The lowest band of a two-dimensional electron in a reversing magnetic field

H = −∂²/∂x² + (−i∂/∂y − A(x))² + V(x) acts in the continuum plane. The field B = A′ is 1 for x < 0, 0 for 0 < x < 1.5, −1 for 1.5 < x < 3.5 and 1 for x > 3.5, and A(0) = 0. V is −0.5 for 1.5 < x < 3.5, and otherwise 0. Enclose E, the bottom of the spectrum.

Bounds are rounded outwards (lower ones down, upper ones up), and the least values of G and the parabolas' minima are rounded down. Gaps come from the printed numbers.

Here A = x, 0, −x + 1.5 and x − 5.5 in turn. For ψ = e^(iky)f(x), the potential for f is (A − k)² + V, with lowest level E(k). The commutator of the two velocities gives H ≥ −B + V ≥ −1. Keeping some kinetic energy, H ≥ −0.9975∂²/∂x² − 0.05B + V, a potential with steps −0.05, 0, −0.45 and −0.05 whose spectrum starts above −0.149.

From above, take f = 8 + 2x − x² on −2 < x < 4, and 0 elsewhere.
x | ∫f² | ∫f′² | ∫Af² | ∫A²f²
−2 to 0 | 272/5 | 104/3 | −464/15 | 2816/105
0 to 1.5 | 18393/160 | 3/2 | 0 | 0
1.5 to 3.5 | 3541/40 | 62/3 | −2557/40 | 4773/70
3.5 to 4 | 211/160 | 91/6 | −4739/1920 | 20753/4480
The best k is ⟨A⟩ ≈ −0.3755, with energy 0.2778 + 0.3844 − 0.1410 − 0.1708 (the last from V), so E ≤ 0.351.

At k = −0.4, for any continuous F, expanding ∫(f′ + Ff)² ≥ 0 bounds E(k) by the least of G = F′ − F² + (A + 0.4)² + V.
x | F | G | least
below −1 | −0.2 + 0.8x | 0.92 + 1.12x + 0.36x² | 0.048
−1 to −0.5 | −0.36 + 0.64x | 0.6704 + 1.2608x + 0.5904x² | 0.000
−0.5 to 0 | −0.44 + 0.48x | 0.4464 + 1.2224x + 0.7696x² | 0.027
0 to 0.5 | −0.44 + 0.04x | 0.0064 + 0.0352x − 0.0016x² | 0.006
0.5 to 1 | −0.44 + 0.04x | 0.0064 + 0.0352x − 0.0016x² | 0.023
1 to 1.5 | −0.4 | 0 | 0.000
1.5 to 2 | −1.24 + 0.56x | 2.1324 − 2.4112x + 0.6864x² | 0.014
2 to 2.5 | −1.16 + 0.52x | 2.2844 − 2.5936x + 0.7296x² | 0.015
2.5 to 3 | −0.26 + 0.16x | 3.2024 − 3.7168x + 0.9744x² | 0.000
3 to 3.5 | 2.14 − 0.64x | −2.1096 − 1.0608x + 0.5904x² | 0.021
above 3.5 | −1.5 + 0.4x | 24.16 − 9x + 0.84x² | 0.052
So E(−0.4) ≥ 0.000, against an uncertified estimate of 0.258.

Outside −4.5 ≤ k ≤ 2.5, |A − k| ≥ 2.5 for 0 ≤ x ≤ 3.5. Any zero of A − k then has 2.5 magnetic lengths of uniform field on each side. Cut out with Neumann ends, that oscillator starts above 0.98|B|, and the potential is higher everywhere else, so E(k) ≥ 0.98. In between, E(k) − k² is a minimum of functions linear in k, so it's concave and lies above its chords. Fine step potentials bound E(k) at each node:
k | E(k) ≥ | parabola below E back to the last node (rounded) | its minimum
−4.5 | 0.999 | – | –
−3.5 | 0.999 | k² + 8.0000k + 16.7490 | 0.749 at −4.00
−2.6 | 0.999 | k² + 6.1000k + 10.0990 | 0.796 at −3.05
−1.6 | 0.393 | k² + 3.5940k + 3.5834 | 0.354 at −1.80
−1.2 | 0.279 | k² + 2.5150k + 1.8570 | 0.275 at −1.26
−1 | 0.275 | k² + 2.1800k + 1.4550 | 0.266 at −1.09
−0.85 | 0.278 | k² + 1.8700k + 1.1450 | 0.270 at −0.94
−0.7 | 0.274 | k² + 1.5233k + 0.8503 | 0.270 at −0.76
−0.52 | 0.261 | k² + 1.1478k + 0.5874 | 0.258 at −0.57
−0.4 | 0.257 | k² + 0.8867k + 0.4517 | 0.255 at −0.44
−0.35 | 0.259 | k² + 0.7900k + 0.4130 | 0.256 at −0.395
−0.2 | 0.277 | k² + 0.6700k + 0.3710 | 0.258 at −0.34
0.6 | 0.936 | k² + 0.4238k + 0.3218 | 0.277 at −0.2
1.5 | 0.999 | k² − 2.0300k + 1.7940 | 0.763 at 1.02
2.5 | 0.999 | k² − 4.0000k + 4.7490 | 0.749 at 2.00
The weakest stretch, −0.52 to −0.4, gives E ≥ 0.255.

Finite elements at k = −0.406 give E ≤ 0.258002. Adding nodes where the bound is weakest, with each E(k) bounded to five places:
nodes | weakest k | lower | gap/max abs(B) | seconds
2 | −1.00 | −12 | 12 | 0.9
4 | 0.65 | −2.5 | 2.8 | 2
7 | 1.53 | 0.06 | 0.20 | 2
11 | −1.20 | 0.234 | 0.024 | 4
16 | −0.42 | 0.25775 | 2.5e-4 | 5
19 | −0.41 | 0.257954 | 4.8e-5 | 6
With 19 nodes, the parabolas stay above the unrounded upper bound outside [−0.42, −0.39], so any minimizing k lies there.

At k = −0.406, ⟨x⟩ ≈ 1.34, ⟨(A − k)²⟩ ≈ 0.258 and E″ ≈ 0.74, and the regions hold 0.1320, 0.4047, 0.4355 and 0.0278 of the state (uncertified). The band dips at least 0.741 below the bulk Landau level 1.